Lower bounds from spin-reflection positivity for 1,4-naphthoquinodimethane in the Pariser–Parr–Pople model

The molecule is C₁₂H₁₀, with the SMILES C=C1C=CC(=C)C2=CC=CC=C12. Its 12 carbons, numbered in that order, have one π orbital each, and the 13 bonds are 1–2–3–4–5–6, 7–8–9–10–11–12, 2–12, 5–7 and 7–12. The Hamiltonian is H = −Σ tᵢⱼhᵢⱼ + U Σ nᵢ↑nᵢ↓ + Σ Vᵢⱼ(nᵢ − 1)(nⱼ − 1), where hᵢⱼ = Σσ (c†ᵢσ cⱼσ + h.c.) hops along a bond. The hopping tᵢⱼ is 2.6 eV on 1–2, 3–4 and 5–6, 2.2 eV on 2–3, 2–12, 4–5 and 5–7, and 2.4 eV on the other bonds, with U = 11.26 eV. The geometry is idealized as flat, with bonds of 1.4 Å, regular rings and radial bonds from the rings. The last sum has each pair of atoms once. At r Å apart, Vᵢⱼ is Ohno's form U/√(1 + (Ur/14.4)²) rounded to 0.01 eV, which at the shortest distances gives 7.59 eV at 1.40 Å, 5.25 eV at 2.425 Å and 4.68 eV at 2.80 Å.

E(M) is the lowest energy of this finite lattice model with 12 π electrons and Sᶻ = M, that is, with total spin at least M. We certify these energies and the spin gap.

Bounds are rounded outwards (lower ones down, upper ones up), unless marked ≈. Differences and percentages come from the printed numbers, and errors marked < are rounded up.

Atoms 1, 3, 5, 8, 10 and 12 form one sublattice, against six in the other, and we start from half the difference, M = 0. Exchange particles and holes for the down spins, with a sign on one sublattice. A state becomes a 924×924 matrix W, indexed by the occupations a of six up electrons and b of six down holes. H acts as L(W) = TW + WT + D∘W, where T is the spinless hopping, ∘ multiplies entries, and D(a, b) = ½Σᵢⱼ Vᵢⱼ(aᵢ − bᵢ)(aⱼ − bⱼ) with Vᵢᵢ = 11.26 eV. Moving one electron from atom 1 to 2 costs D = 11.26 − 7.59 = 3.67 eV. The matrix V has no eigenvalue below 1.55 eV, so the cross term −a·Vb is minus a Gram matrix.

Replacing a Hermitian W by |W| can't raise that term and changes no other, so some lowest state has W₀ ⪰ 0 (Lieb). If W ≻ 0 and L(W) ⪰ eW, then E(0) tr(W₀W) = tr(W₀L(W)) ≥ e tr(W₀W). This matrix form of Barta's bound needs only 924×924 factorizations for 853,776 amplitudes. The Hückel levels are ±5.6212, ±4.1024, ±3.7475, ±2.4664, ±2.1186 and ±1.0762 eV. W = 1 has L(W) = 2T, so the lowest six give e ≈ 2×(−19.1323) = −38.2646 eV. The best determinant found gives −25.97714 eV and a converged Lanczos vector −27.79905 eV. Errors below are measured from the latter, as shares of the correlation energy between the two, 1.82191 eV.

The matrix exp(−βT) is a projected spin-density-wave state, and multiplying its entries by exp(−gD), a Jastrow factor, keeps it positive (β and g are in 1/eV). With tr W² = 1 and δ = 10⁻⁷ added to the diagonal, the largest e and the Rayleigh quotient bracket E(0) (a dash is below −100):

β | g = 0 | g = 0.02 | g = 0.05 | g = 0.07 | g = 0.1
0.3 | [−39, −24.7] | [−30.5, −24.4] | [−29.7, −23.6] | [−30.0, −23.0] | [−30.6, −21.9]
0.5 | [–, −26.4] | [−75, −26.7] | [−31.3, −26.84] | [−28.74, −26.6] | [−29.5, −26.1]
0.7 | [–, −26.4] | [–, −27.02] | [−46, −27.47] | [−30.7, −27.54] | [−29.8, −27.33]
1.5 | [–, −25.8] | [–, −26.6] | [−80, −27.37] | [−65, −27.60] | [−52, −27.64]
3 | [–, −25.7] | [–, −26.5] | [–, −27.30] | [–, −27.55] | [–, −27.61]
10 | [–, −25.7] | [–, −26.5] | [–, −27.30] | [–, −27.55] | [–, −27.61]

The best lower bound here, at β = 0.5 and g = 0.07, errs by 52%, and the best upper bound, at β = 1.5 and g = 0.1, by 8.7%. The latter state's own lower bound is worse than that of W = 1. Lanczos vectors grown from W = 1 needn't be positive, so δ is tuned for their lower bounds.

steps | least eigenvalue of W | δ | E(0) ≥ | error | E(0) ≤ | error
4 | −0.04 | 0.1 | −32.97 | 284% | −21.046 | 371%
8 | −0.01 | 0.1 | −29.17 | 75% | −27.098 | 38%
12 | −0.002 | 0.03 | −30.33 | 139% | −27.771 | 1.5%
16 | −5×10⁻⁴ | 0.01 | −30.40 | 143% | −27.7975 | 0.085%
24 | −2×10⁻⁵ | 10⁻⁴ | −27.91 | 6.1% | −27.79904 | 0.00055%
32 | −10⁻⁶ | 10⁻⁵ | −27.8085 | 0.52% | −27.79905 | <0.0006%

After 78 Lanczos steps, W's eigenvalues begin 0.924, 0.228, 0.151, 0.127 and 0.106, and six of the 924 are below 10⁻⁷. With δ = 10⁻⁹ it proves −27.79906 ≤ E(0) ≤ −27.79905 eV, in 10 s. Other sectors go the same way.

M | size of W | free electrons | E(M) ≥ | E(M) ≤ | E(M) − E(M − 1)
0 | 924 | −38.2646 | −27.7991 | −27.7990 | –
1 | 792 | −36.1122 | −26.0162 | −26.0161 | [1.7828, 1.7830]
2 | 495 | −31.8750 | −22.7417 | −22.7416 | [3.2744, 3.2746]
3 | 220 | −26.9422 | −18.6507 | −18.6506 | [4.0909, 4.0911]
4 | 66 | −19.4472 | −13.2334 | −13.2333 | [5.4172, 5.4174]
5 | 12 | −11.2424 | −7.4455 | −7.4454 | [5.7878, 5.7880]
6 | 1 | 0.0000 | 0.0000 | 0.0000 | [7.4454, 7.4455]

So the ground state is a singlet, and the lowest state of higher spin is 1.7828 to 1.7830 eV above it, against 2.1524 eV for free electrons.